Ising model on the spinel cation lattice, with J₁, J₂, J₃, J₄, J₅′ and J₆

The infinite spinel cation lattice has sites (1,1,−3), (3,−1,−1) of type A and (0,0,0), (2,2,0), (2,0,2), (0,2,2) of type B, repeated with periods (4,4,0), (4,0,4) and (0,4,4), with metric R² = x² + y² + z². Each site has a spin σ = ±1, and H = Σ J σᵢσⱼ, counting each pair once, with couplings labelled by symmetry class.

class | R² | example | pairs per site
1 | 8 | (0,0,0) to (2,2,0), B–B | 2
2 | 11 | (−3,1,1) to (0,0,0), A–B | 4
3 | 12 | (−1,3,−1) to (−3,1,1), A–A | 2/3
4 | 24 | (0,0,0) to (4,−2,2), B–B | 4
5′ | 27 | (3,3,3) to (0,0,0), A–B, Δz = ±3 | 4/3
6 | 32 | (1,−3,1) to (−3,1,1), A–A | 2

Bound the ground-state energy per site, E₀, for (J₁, J₂, J₃, J₄, J₅′, J₆) = (5, 2, −3, −1, 1, −1), (20, 2, 9, −7, 4, 5) and (20, 7, 12, 6, 5, 2).

With spatial averages C = ⟨σᵢσⱼ⟩, the energy per site is E = 2J₁C₁ + 4J₂C₂ + (2/3)J₃C₃ + 4J₄C₄ + (4/3)J₅′C₅′ + 2J₆C₆. An inequality that holds in every state of a small cluster can be averaged over all the cluster's symmetry images. That makes it a linear constraint on these moments in any configuration, periodic or not. Below, a, b, c, … are the values on a cluster's sites, in order, and brackets give the classes of their pairs. Each step adds a constraint that the last optimum violates, and minimizes E again. The steps were picked from a wider search, with the final certificate known.

For (5, 2, −3, −1, 1, −1), E = 10C₁ + 8C₂ − 2C₃ − 4C₄ + (4/3)C₅′ − 2C₆. Term by term, E ≥ −82/3 at the moments (C₁, C₂, C₃, C₄, C₅′, C₆) = (−1, −1, 1, 1, −1, 1).
On the triangle a (0,0,0), b (−3,1,1), c (0,2,2) [ac in class 1; ab, bc in 2], ⟨(a+b+c)²⟩ = 3 + 2C₁ + 4C₂ ≥ 1, as the sum is odd, so L₁ = 1 + C₁ + 2C₂ ≥ 0. It was −2 at the last optimum; now linear programming gives E ≥ −58/3 at (−1, 0, 1, 1, −1, 1).
On the triangle a (0,0,0), b (2,2,0), c (4,−2,2) [ab in 1; ac, bc in 4], (a+b−c)² ≥ 1 gives L₂ = 1 + C₁ − 2C₄ ≥ 0. It was −2; now E ≥ −46/3 at (−1, 0, 1, 0, −1, 1).
On (0,0,0), (2,2,0), (2,0,2) [all pairs in class 1], (a+b+c)² ≥ 1 gives L₃ = 1 + 3C₁ ≥ 0. It was −2; now E ≥ −38/3 at (−1/3, −1/3, 1, 1/3, −1, 1).
On (3,−1,−1), (0,0,0), (3,3,3) [ab in 2; bc in 5′; ac in 6], (b+c−a)² ≥ 1 gives L₄ = 1 − C₂ + C₅′ − C₆ ≥ 0. It was −2/3; now E ≥ −106/9 at (−1/3, −1/3, 1, 1/3, −1/3, 1).
On a (3,−1,−1), b (0,0,0), c (2,2,0), d (2,0,2), e (0,2,2) [bc, bd, be, cd, ce, de in 1; ab, ac, ad in 2; ae in 5′], ⟨(a+b+c+d+e)²⟩ = 5 + 12C₁ + 6C₂ + 2C₅′ ≥ 1, so L₅ = 2 + 6C₁ + 3C₂ + C₅′ ≥ 0. It was −4/3; now E ≥ −32/3 at (0, −1/2, 1, 1/2, −1/2, 1).
The certificate is E + 32/3 = 3L₁ + 2L₂ + (1/2)L₄ + (5/6)L₅ + 2(1 − C₃) + (3/2)(1 − C₆), in which no term is negative. From above, a search of periodic cells suggests σ = −1 only at (−2,0,−2), (4,2,−2), (2,4,−2), (−2,−2,0), (0,0,0), (4,4,0), (4,−2,2), (2,0,2), (0,2,2), (2,−2,4), (−2,2,4), (0,4,4), with periods (8,0,0), (0,8,0), (0,0,8) (24-site cell). Per cell 24 of 48, 72 of 96, 0 of 16, 24 of 96, 24 of 32 and 0 of 48 pairs are antiparallel, which matches the optimum, so E₀ = −32/3.
Relative to the ordering energy (a uniformly random configuration’s energy minus this one’s), 32/3, the gap went 156%, 81%, 44%, 19%, 10%, 0, and dropping one constraint reopens it to 19% (L₁), 19% (L₂), 2.1% (L₄) or 10% (L₅). For general couplings the multipliers are 3J₂ + J₅′ − J₁ − J₄ on L₁, −2J₄ on L₂, (J₂ + 3J₅′ − J₁ − J₄)/2 on L₄, (3J₁ − 3J₂ + 3J₄ − J₅′)/6 on L₅, −2J₃/3 on (1 − C₃) and (J₁ − J₂ + J₄ − 3J₅′ − 4J₆)/2 on (1 − C₆). Varying J₂ alone, the proof holds for 1 ≤ J₂ ≤ 11/3. Above 11/3 the structure is beaten by σ = −1 on type A and σ = +1 on type B, with moments (1, −1, 1, 1, −1, 1).

For (20, 2, 9, −7, 4, 5), E = 40C₁ + 8C₂ + 6C₃ − 28C₄ + (16/3)C₅′ + 10C₆. With L₁ to L₅, E ≥ −124/3 at (−1/3, 1/3, −1, 1/3, −1, −1).
On (1,1,−3), (1,−3,1), (−3,1,1) [all pairs in class 6], (a+b+c)² ≥ 1 gives L₆ = 1 + 3C₆ ≥ 0. It was −2; now E ≥ −104/3 at (−1/3, 1/3, −1, 1/3, −1, −1/3).
On the centred tetrahedron a (5,−3,−3), b (1,1,−3), c (3,−1,−1), d (1,−3,1), e (5,1,1) [ac, bc, cd, ce in 3; ab, ad, ae, bd, be, de in 6], ⟨(a+b+c+d+e)²⟩ = 5 + 8C₃ + 12C₆ ≥ 1, so L₇ = 1 + 2C₃ + 3C₆ ≥ 0. It was −2; now E ≥ −86/3 at (−1/3, 1/3, 0, 1/3, −1, −1/3).
On a (1,1,−3), b (3,−1,−1), c (0,0,0), d (2,2,0), e (1,−3,1), f (5,1,1), g (2,0,2), k (0,2,2), add these lines, whose means follow the arrows:
  cd + cg + dg → 3C₁
  −(ac + ad + bc + bd + bg + ce + df + eg + fg) → −9C₂
  2(ab + be + bf) → 6C₃
  bk → C₅′
  2(ae + af + ef) → 6C₆
  ak + ek + fk − (ag + cf + de) → 0, in a further class 5, with R² = 27
Over 2⁸ states the least sum is −5, so L₈ = 5 + 3C₁ − 9C₂ + 6C₃ + C₅′ + 6C₆ ≥ 0. It was −2; now E ≥ −194/7 at (−5/21, 1/7, 0, 8/21, −1, −1/3).
On a (3,−1,−1), b (−1,3,−1), c (0,0,0), d (2,2,0), e (2,0,2), f (0,2,2), g (−1,−1,3) [cd, ce, cf, de, df, ef in 1; ac, ad, ae, bc, bd, bf, cg, eg, fg in 2; af, be, dg in 5′; ab, ag, bg in 6], ⟨(a+b+c+d+e+f+g)²⟩ = 7 + 12C₁ + 18C₂ + 6C₅′ + 6C₆ ≥ 1, so L₉ = 1 + 2C₁ + 3C₂ + C₅′ + C₆ ≥ 0. It was −8/21; now E ≥ −82/3 at (−1/3, 1/6, 0, 1/3, −1/2, −1/3).
The certificate is E + 82/3 = 14L₂ + (8/3)L₃ + (5/3)L₅ + L₇ + (2/3)L₈ + 3L₉. Take σ = −1 only at (1,1,−3), (3,−1,−1), (−2,−2,0), (0,0,0), (1,5,1), (4,−2,2), (2,0,2), (−1,−1,3), (−2,2,4), (0,4,4), (0,−2,6), (−2,0,6), with periods (8,0,0), (0,8,0), (4,4,8) (24-site cell). Per cell 32 of 48, 40 of 96, 8 of 16, 32 of 96, 24 of 32 and 32 of 48 pairs are antiparallel, which matches the optimum, so E₀ = −82/3.
Relative to the ordering energy, 82/3, the gap went 51%, 27%, 4.9%, 1.4%, 0, and dropping one constraint reopens it to 68% (L₂), 4.1% (L₅), 7.3% (L₇), 4.9% (L₈) or 1.4% (L₉). Dropping just L₃ costs nothing. The simpler choice of σ = −1 only where 2x + y ≡ 0, 1, 5, 6 mod 8 (12-site cell) has moments (−1/3, 0, −1, 1/3, 0, 1), so the certificate's nonzero terms are L₇ = 2, L₈ = 4 and L₉ = 4/3, and it lies 2 + (2/3)·4 + 3·(4/3) = 26/3 above the lower bound.

For (20, 7, 12, 6, 5, 2), E = 40C₁ + 28C₂ + 8C₃ + 24C₄ + (20/3)C₅′ + 4C₆. With L₁ to L₉, E ≥ −142/3 at (−1/6, −5/12, −1, −1, 1/4, 1/3).
On (0,0,0), (−3,1,1), (−2,4,2) [ab, bc in 2; ac in 4], (a+b+c)² ≥ 1 gives L₁₀ = 1 + 2C₂ + C₄ ≥ 0. It was −5/6; now E ≥ −44 at (−1/3, 0, −1, −1, 0, 1/3).
On (1,−3,1), (−3,1,1), (−1,−1,3) [ac, bc in 3; ab in 6], (a+b+c)² ≥ 1 gives L₁₁ = 1 + 2C₃ + C₆ ≥ 0. It was −2/3; now E ≥ −124/3 at (−1/3, 0, −1, −1, 0, 1).
On (−4,2,−2), (0,0,0), (−2,4,2) [all pairs in class 4], (a+b+c)² ≥ 1 gives L₁₂ = 1 + 3C₄ ≥ 0. It was −2; now E ≥ −28 at (−1/3, −1/3, −1, −1/3, 1, 1).
On (−1,3,−1), (0,0,0), (−3,1,1) [ab, bc in 2; ac in 3], (a+b+c)² ≥ 1 gives L₁₃ = 1 + 2C₂ + C₃ ≥ 0. It was −2/3; now E ≥ −82/3 at (−1/3, −1/4, −1/2, −1/3, 3/4, 0).
On a (0,−2,−2), b (−2,0,−2), c (−2,−2,0), d (0,0,0), e (2,2,0), f (1,−3,1), g (−3,1,1), k (2,0,2), l (0,2,2), m (−1,−1,3), add:
  4(ab + ac + ad + bc + bd + cd) + de + dk + dl + ek + el + kl → 30C₁
  6(cf + cg + cm) + 3(af + bg + df + dg + dm) → 33C₂
  6(fm + gm) → 12C₃
  ae + ak + be + bl + ck + cl → 6C₄
  3(ag + bf) − 3em → 3C₅′
  6fg → 6C₆
  3(am + bm) − 3(ef + eg) → 0, in class 5
  al + bk − 2ce → 0, in a further class 6″, with R² = 32
Over 2¹⁰ states the least sum is −18, so L₁₄ = 6 + 10C₁ + 11C₂ + 4C₃ + 2C₄ + C₅′ + 2C₆ ≥ 0. It was −2; now E ≥ −26 at (−1/6, −1/12, −2/3, −1/3, −3/4, 1/3).
On a (−1,3,−1), b (0,0,0), c (2,2,0), d (−3,1,1), e (2,0,2), f (0,2,2), g (−1,−1,3), add:
  2ce + bc + be + bf + cf + ef → 7C₁
  ab + ac + af + bd + bg + df + eg + fg → 8C₂
  ad + dg → 2C₃
  ae + cg → 2C₅′
  ag → C₆
Over 2⁷ states the least sum is −4, so L₁₅ = 4 + 7C₁ + 8C₂ + 2C₃ + 2C₅′ + C₆ ≥ 0. It was −1/3; now E ≥ −232/9 at (−2/9, −1/18, −7/9, −1/3, −1/2, 5/9).
The certificate is E + 232/9 = (9/2)L₅ + (5/3)L₁₁ + (67/9)L₁₂ + (5/6)L₁₄ + (2/3)L₁₅. Take σ = −1 only at (2,0,−6), (3,3,−5), (2,4,−2), (6,−2,0), (2,2,0), (10,2,0), (5,1,1), (1,5,1), (−6,0,2), (2,0,2), (0,2,2), (−10,4,2), (−2,4,2), (−9,−1,3), (−5,3,3), (1,1,5), (0,−2,6), (0,2,10), with periods (4,0,4), (0,8,0), (12,0,−12) (36-site cell). Per cell 44 of 72, 76 of 144, 20 of 24, 96 of 144, 36 of 48 and 24 of 72 pairs are antiparallel, and the moments are (−2/9, −1/18, −2/3, −1/3, −1/2, 1/3), so E₀ = −232/9.
Relative to the ordering energy, 232/9, the gap went 84%, 71%, 60%, 8.6%, 6.0%, 0.86%, 0, and dropping one constraint reopens it to 6.7% (L₅), 2.4% (L₁₁), 56% (L₁₂), 6.0% (L₁₄) or 0.86% (L₁₅). The simpler choice of σ = −1 only at (0,2,−6), (−2,−2,0), (2,2,0), (1,5,1), (0,2,2), (−1,−1,3), with periods (4,0,4), (0,4,4), (4,4,−8) (12-site cell) has moments (−1/3, 0, −1/2, −1/3, 0, 0), so the certificate's nonzero term is L₁₅ = 2/3, and it lies (2/3)·(2/3) = 4/9 above the lower bound.

The searches whose results were kept took 2 s.